# Decoupling the two spins with squares of Cholesky vectors: two S–H σ bonds of the sulfonium ion

The sulfonium ion (H₃S⁺, SMILES [SH3+]). Bond lengths in Å: S–H2, S–H3 1.36. We keep 4 electrons in 4 localized RHF/6-31G* orbitals, and freeze the other 14. Filled in the mean field: 1 = σ(S–H2), 2 = σ(S–H3). Empty: 3 = σ*(S–H2), 4 = σ*(S–H3). The exchange integrals (pq|pq) listed below are rounded up, to keep the repulsion positive.

H = Σ h_pq E_pq + ½ Σ (pq|rs) (E_pq E_rs − δ_qr E_ps), where E_pq = a†_p↑ a_q↑ + a†_p↓ a_q↓. It is defined by these rounded integrals, in units of 10 millihartree, with h_pq = h_qp and (pq|rs) = (qp|rs) = (rs|pq). Any others are zero.
h11 = −238, h22 = −238, h33 = −159, h44 = −159, h12 = −15, h13 = −8, h14 = −7, h23 = −7, h24 = −8, h34 = −1
(11|11) = 64, (11|22) = 37, (11|33) = 55, (11|44) = 35, (22|22) = 64, (22|33) = 35, (22|44) = 55, (33|33) = 54, (33|44) = 33, (44|44) = 54
(12|12) = 2, (13|13) = 14, (14|14) = 2, (23|23) = 2, (24|24) = 14, (34|34) = 2
(11|12) = 2, (11|13) = −3, (11|14) = 2, (11|23) = 3, (11|24) = 6, (11|34) = 1, (22|12) = 2, (22|13) = 6, (22|14) = 3, (22|23) = 2, (22|24) = −3, (22|34) = 1, (33|12) = 1, (33|13) = −7, (33|14) = 1, (33|23) = 2, (33|24) = 6, (44|12) = 1, (44|13) = 6, (44|14) = 2, (44|23) = 1, (44|24) = −7
(12|14) = 1, (12|23) = 1, (12|34) = 1, (13|24) = 2, (14|23) = 1, (14|34) = 1, (23|34) = 1

Proved bounds are rounded outwards, and the gaps between them come from the printed numbers. Means, estimates and other approximate numbers below are rounded one at a time, so a list of them can miss its exact total in the last digit, and one that shows as zero may just be small. The bounds and gains that are used to compare choices come from unrounded coefficients, so a proof with rounded ones can differ from them. Choices that are combined are tuned again together, so their gains do not simply add.

The aim is to bound the lowest energy E of 4 electrons from below. Every level has a state with two electrons of each spin. One spin then has 6 states, against 36 for both together. So the plan is to pay for the repulsion between opposite spins with squares, and to solve what is left for each spin exactly.

## A trial state

H is small enough to diagonalize numerically, so we use the ground state and its energy to choose a short trial state, allowing up to seven configurations and 26 determinants in all. For an upper bound, mix these configurations, where |2↑↓0⟩ means a†_1↑ a†_1↓ a†_2↑ a†_3↓ acting on the vacuum, and so on:
φ1 = |2200⟩
φ2 = |2002⟩ + |0220⟩
φ3 = |↑↓↑↓⟩ − |↑↓↓↑⟩ − |↓↑↑↓⟩ + |↓↑↓↑⟩
φ4 = |2↑↓0⟩ − |2↓↑0⟩ + |↑20↓⟩ − |↓20↑⟩
φ5 = |0022⟩
The determinant |2200⟩ has the energy −2·238 − 2·238 + 64 + 64 + 4·37 − 2·2 = −680. By the Slater–Condon rules, the lower triangle of ⟨φi|H + 680|φj⟩ is
φ1: 0
φ2: 28, 280
φ3: −6, 0, 496
φ4: 4, 0, 4, 308
φ5: 0, 28, −6, 0, 280
Take ψ = 100 φ1 − 10 φ2 + φ3 − φ4 + φ5. Then ⟨ψ|H + 680|ψ⟩ = −29496 and ⟨ψ|ψ⟩ = 10209, so E ≤ −680 − 29496/10209 ≤ −682.88.

## The repulsion between the spins

For one spin, let δn1 be the occupation of orbital 1 less its value in φ1, let T12 = a†_1 a_2 + a†_2 a_1, and so on, and let X_pq be δn_p for p = q and T_pq for p < q. Then
H = −202 + H↑ + H↓ + C, with C = Σ (pq|rs) X_pq↑ X_rs↓.
Here H↑ has all the terms that act only on up electrons, along with the mean field of the down electrons in φ1, and likewise H↓. Eliminate δn4, since the δn add up to zero, and factorize C by Cholesky's method, each time taking the largest remaining diagonal element among the T that excite φ1. With the vectors rounded, and their weights lowered to keep the rest positive,
C = 13.9 L1↑ L1↓ + 13.6 L2↑ L2↓ + 1.9 L3↑ L3↓ + 1.5 L4↑ L4↓ + C′
L1 = T13 − 0.64 δn1 − 0.93 δn3 + 0.14 T24
L2 = T24 + 1.04 δn1 + 0.29 δn2 + 1.08 δn3
L3 = T14 + 0.5 δn2 − 0.5 δn3 + 0.5 T12 + 0.5 T23 + 0.5 T34
L4 = T23 + 1.31 δn1 + 0.34 δn2 + 0.97 δn3 + 0.34 T12 + 0.03 T14 + 0.34 T34
Exact elimination shows that the matrix of C′ is positive too, so C′ is a sum of more such terms.

## The plain squares

The square (L↑ + L↓)² shows that L↑ L↓ ≥ −½ L↑² − ½ L↓². Using this for every term cancels the repulsion within each spin too, and leaves each spin the one-electron operator
F = −255 − 77 δn1 − 77 δn2 − 15 δn3 − 15 δn4 − 9 T12 + 2 T13 + T14 + T23 + 2 T24 + 3 T34
Its lowest eigenvalue, rounded down and checked in exact arithmetic, gives Onsager's bound, E ≥ −202 − 2·255.15 = −712.3, which is about 29.42 below the upper bound. In φ1, each T_ia from a filled to an empty orbital has ⟨T_ia²⟩ = 1, so these squares have the mean Σ (ia|ia) = 14 + 2 + 2 + 14 = 32.

## Squares that nearly vanish

Let A be the anti-Hermitian partner of L, with a†_i a_a − a†_a a_i in place of each such T_ia, and no other terms. Then L + A annihilates φ1. For any w > 0 and any y,
w |L↑ + y A↑ + L↓/4w|² = ½ L↑ L↓ + w |L↑ + y A↑|² + L↓²/16w,
where |B|² = B†B, and the same square with the spins exchanged pays for the other half. The plain square has w = ¼ and y = 0. With y near 1, a larger w lowers φ1 less, but lowers the state that L excites more. Suppose that L has the weight K, and that the state excited by its first T lies Δ above φ1 in F. If nothing else mattered, the best values would be w = √(Δ² + K²)/4K and y = Δ/√(Δ² + K²), and would raise the bound by K + Δ − √(Δ² + K²).

That estimate takes each vector alone, and ignores all other states and terms. The last column is what each really adds to those above it, with every w and y tuned (computed, not proved).

| vector | K | Δ | estimated w | estimated gain | computed gain |
| --- | --- | --- | --- | --- | --- |
| L1 | 13.9 | 62 | 1.1 | 12.36 | 12.44 |
| L2 | 13.6 | 62 | 1.2 | 12.13 | 11.65 |
| L3 | 1.9 | 62 | 8.2 | 1.87 | 2.11 |
| L4 | 1.5 | 62 | 10.3 | 1.48 | 1.15 |

Treat L1, L2, L3 and L4, and keep the plain squares for the rest. Each spin is then left with the matrix F − Σ K (w |L + y A|² + L²/16w − ½ L²). Rounding can spoil the best w and y, so for a proof we tune them three times, with different safety margins, and keep the best rounded set.
Tuning gives (w, y) = (0.91, 0.94) for L1, (w, y) = (0.92, 0.96) for L2, (w, y) = (0.98, 1.07) for L3 and (w, y) = (0.93, 0.96) for L4. With one spin's occupations written in a row, the diagonal elements of its matrix are then about
1100: −241.4, 1010: −210.6, 0110: −230.2, 1001: −231.6, 0101: −211.2, 0011: −231.6
Its lowest eigenvector has a weight of about 0.99 on the mean field, and its lowest eigenvalue is at least −241.49. So E ≥ −202 − 2·241.49 = −684.98.

The lower bound is at most 2.10 below the upper bound. Evaluating each nonnegative part in ψ shows where that slack lies.

| part | slack |
| --- | --- |
| the squares for L1 | 0.22 |
| the squares for L2 | 0.20 |
| the squares for L3 | 0.35 |
| the squares for L4 | 0.22 |
| the plain squares for the rest of C | 0.60 |
| each spin's matrix, above its lowest eigenvalue | 0.50 |
| rounding of the total and of the rows above | 0.01 |

We also tried measuring each X in the squares from a new centre, found by a numerical search. A proof with the new centres raises the bound by only about 0.12, so keep the simpler one.

## Result

So −684.98 ≤ E ≤ −682.88 is proved for this Hamiltonian. The window is 2.10 wide (about 21 millihartree), against the 2.88 by which the upper bound lies below the mean-field determinant. Diagonalizing in floating point gives E ≈ −682.96, which isn't part of the proof.

# The same method for two S–H σ bonds of the sulfonium ion with its S–H2, S–H3 and S–H4 bonds stretched to 1.80 Å

The sulfonium ion (H₃S⁺, SMILES [SH3+]), with its S–H2, S–H3 and S–H4 bonds stretched from 1.36 to 1.80 Å. We keep 4 electrons in 4 localized RHF/6-31G* orbitals, and freeze the other 14. Filled in the mean field: 1 = σ(S–H2), 2 = σ(S–H3). Empty: 3 = σ*(S–H2), 4 = σ*(S–H3). The exchange integrals (pq|pq) listed below are rounded up, to keep the repulsion positive.

H = Σ h_pq E_pq + ½ Σ (pq|rs) (E_pq E_rs − δ_qr E_ps), where E_pq = a†_p↑ a_q↑ + a†_p↓ a_q↓. It is defined by these rounded integrals, in units of 10 millihartree, with h_pq = h_qp and (pq|rs) = (qp|rs) = (rs|pq). Any others are zero.
h11 = −196, h22 = −195, h33 = −152, h44 = −152, h12 = −8, h13 = −12, h14 = −3, h23 = −3, h24 = −12, h34 = −2
(11|11) = 50, (11|22) = 33, (11|33) = 47, (11|44) = 30, (22|22) = 50, (22|33) = 30, (22|44) = 47, (33|33) = 51, (33|44) = 27, (44|44) = 51
(12|12) = 2, (13|13) = 15, (14|14) = 2, (23|23) = 2, (24|24) = 15, (34|34) = 1
(11|12) = 1, (11|13) = −1, (11|14) = 1, (11|23) = 1, (11|24) = 7, (22|12) = 1, (22|13) = 7, (22|14) = 1, (22|23) = 1, (22|24) = −1, (33|12) = 1, (33|13) = −8, (33|23) = 1, (33|24) = 6, (44|12) = 1, (44|13) = 6, (44|14) = 1, (44|24) = −8
(12|14) = 1, (12|23) = 1, (12|34) = 1, (13|23) = −1, (13|24) = 3, (14|23) = 1, (14|24) = −1, (14|34) = 1, (23|34) = 1

The aim is to bound the lowest energy E of 4 electrons from below. Every level has a state with two electrons of each spin. One spin then has 6 states, against 36 for both together.

## A trial state

H is small enough to diagonalize numerically, so we use the ground state and its energy to choose a short trial state, allowing up to seven configurations and 26 determinants in all. For an upper bound, mix these configurations, where |2↑0↓⟩ means a†_1↑ a†_1↓ a†_2↑ a†_4↓ acting on the vacuum, and so on:
φ1 = |2200⟩
φ2 = |2002⟩
φ3 = |0220⟩
φ4 = |↑↓↑↓⟩ − |↑↓↓↑⟩ − |↓↑↑↓⟩ + |↓↑↓↑⟩
φ5 = |0022⟩
φ6 = |2↑0↓⟩ − |2↓0↑⟩
φ7 = |↑↓02⟩ − |↓↑02⟩
The determinant |2200⟩ has the energy −2·196 − 2·195 + 50 + 50 + 4·33 − 2·2 = −554. By the Slater–Condon rules, the lower triangle of ⟨φi|H + 554|φj⟩ is
φ1: 0
φ2: 15, 75
φ3: 15, 0, 77
φ4: −8, −2, −2, 236
φ5: 0, 15, 15, −8, 154
φ6: 0, −14, 0, 2, 0, 98
φ7: 2, −8, 0, −8, −2, 0, 164
Take ψ = 100 φ1 − 20 φ2 − 19 φ3 + 3 φ4 + 4 φ5 − 3 φ6 − 2 φ7. Then ⟨ψ|H + 554|ψ⟩ = −65309 and ⟨ψ|ψ⟩ = 10839, so E ≤ −554 − 65309/10839 ≤ −560.02.

## The repulsion between the spins

For one spin, let δn1 be the occupation of orbital 1 less its value in φ1, let T12 = a†_1 a_2 + a†_2 a_1, and so on, and let X_pq be δn_p for p = q and T_pq for p < q. Then
H = −166 + H↑ + H↓ + C, with C = Σ (pq|rs) X_pq↑ X_rs↓.
Eliminate δn4, since the δn add up to zero, and factorize C by Cholesky's method, each time taking the largest remaining diagonal element among the T that excite φ1. With the vectors rounded, and their weights lowered to keep the rest positive,
C = 14.9 L1↑ L1↓ + 14.3 L2↑ L2↓ + 1.9 L3↑ L3↓ + 1.4 L4↑ L4↓ + C′
L1 = T13 − 0.47 δn1 + 0.07 δn2 − 0.93 δn3 − 0.07 T23 + 0.2 T24
L2 = T24 + 1.14 δn1 + 0.47 δn2 + 1.16 δn3 − 0.07 T14 + 0.01 T23
L3 = T14 + 0.59 δn1 + 0.24 δn2 + 0.08 δn3 + 0.52 T12 + 0.52 T23 + 0.52 T34
L4 = T23 − 0.17 δn1 + 0.54 δn2 − 0.15 δn3 + 0.34 T12 + 0.03 T13 + 0.02 T14 + 0.05 T24 + 0.34 T34
Exact elimination shows that the matrix of C′ is positive too, so C′ is a sum of more such terms.

## The plain squares

The square (L↑ + L↓)² shows that L↑ L↓ ≥ −½ L↑² − ½ L↓². Using this for every term cancels the repulsion within each spin too, and leaves each spin the one-electron operator
F = −211 − 64.5 δn1 − 63.5 δn2 − 32.5 δn3 − 32.5 δn4 − 4 T12 + 3.5 T13 + 3.5 T24 − 2 T34
Its lowest eigenvalue, rounded down and checked in exact arithmetic, gives Onsager's bound, E ≥ −166 − 2·211.78 = −589.56, which is about 29.54 below the upper bound. In φ1, each T_ia from a filled to an empty orbital has ⟨T_ia²⟩ = 1, so these squares have the mean Σ (ia|ia) = 15 + 2 + 2 + 15 = 34.

## Squares that nearly vanish

The last column is what each really adds to those above it, with every w and y tuned (computed, not proved).

| vector | K | Δ | estimated w | estimated gain | computed gain |
| --- | --- | --- | --- | --- | --- |
| L1 | 14.9 | 32 | 0.6 | 11.60 | 11.27 |
| L2 | 14.3 | 31 | 0.6 | 11.16 | 10.12 |
| L3 | 1.9 | 32 | 4.2 | 1.84 | 1.55 |
| L4 | 1.4 | 31 | 5.5 | 1.37 | 0.85 |

Treat L1, L2, L3 and L4, and keep the plain squares for the rest.
Tuning gives (w, y) = (0.42, 0.9) for L1, (w, y) = (0.42, 0.92) for L2, (w, y) = (0.8, 0.92) for L3 and (w, y) = (1.02, 0.92) for L4. With one spin's occupations written in a row, the diagonal elements of its matrix are then about
1100: −199.0, 1010: −187.7, 0110: −192.2, 1001: −193.7, 0101: −185.4, 0011: −195.2
Its lowest eigenvector has a weight of about 0.80 on the mean field, and its lowest eigenvalue is at least −199.88. So E ≥ −166 − 2·199.88 = −565.76.

The lower bound is at most 5.74 below the upper bound.

| part | slack |
| --- | --- |
| the squares for L1 | 0.90 |
| the squares for L2 | 0.87 |
| the squares for L3 | 0.44 |
| the squares for L4 | 0.27 |
| the plain squares for the rest of C | 0.77 |
| each spin's matrix, above its lowest eigenvalue | 2.49 |

## Recentring

Each spin can now move away from the mean field without paying for the repulsion between the two spins' displacements. To make it pay, measure each X from a new centre x. Then
C = Σ (pq|rs) [(X↑ − x)_pq (X↓ − x)_rs + x_pq (X↑ + X↓ − x)_rs].
Treat the first term as before, with the same A, and give each spin its own linear term and half of the constant. The best centres are the means of the X in the lowest state, or mixture of states, that results.

In the present eigenvector, the largest means are about −0.50 for T13, 0.17 for T14 and −0.59 for T24. A numerical search leads to the centres −0.05 for δn1, −0.06 for δn2, 0.05 for δn3, 0.06 for δn4, 0.04 for T12, −0.02 for T13, 0.01 for T14, 0.01 for T23 and −0.03 for T34.
Tuning gives (w, y) = (0.52, 0.83) for L1, (w, y) = (0.48, 0.89) for L2, (w, y) = (0.67, 1.12) for L3 and (w, y) = (0.7, 0.94) for L4. With one spin's occupations written in a row, the diagonal elements of its matrix are then about
1100: −198.6, 1010: −185.8, 0110: −193.8, 1001: −194.6, 0101: −185.8, 0011: −197.3
Its lowest eigenvector has a weight of about 0.99 on the mean field, and its lowest eigenvalue is at least −198.66. So E ≥ −166 − 2·198.66 = −563.32.

The lower bound is at most 3.30 below the upper bound.

| part | slack |
| --- | --- |
| the squares for L1 | 0.62 |
| the squares for L2 | 0.54 |
| the squares for L3 | 0.50 |
| the squares for L4 | 0.30 |
| the plain squares for the rest of C | 0.76 |
| each spin's matrix, above its lowest eigenvalue | 0.57 |
| rounding of the total and of the rows above | 0.01 |

## Result

So −563.32 ≤ E ≤ −560.02 is proved for this Hamiltonian. The window is 3.30 wide (about 33 millihartree), against the 6.02 by which the upper bound lies below the mean-field determinant. Diagonalizing in floating point gives E ≈ −560.19, which isn't part of the proof.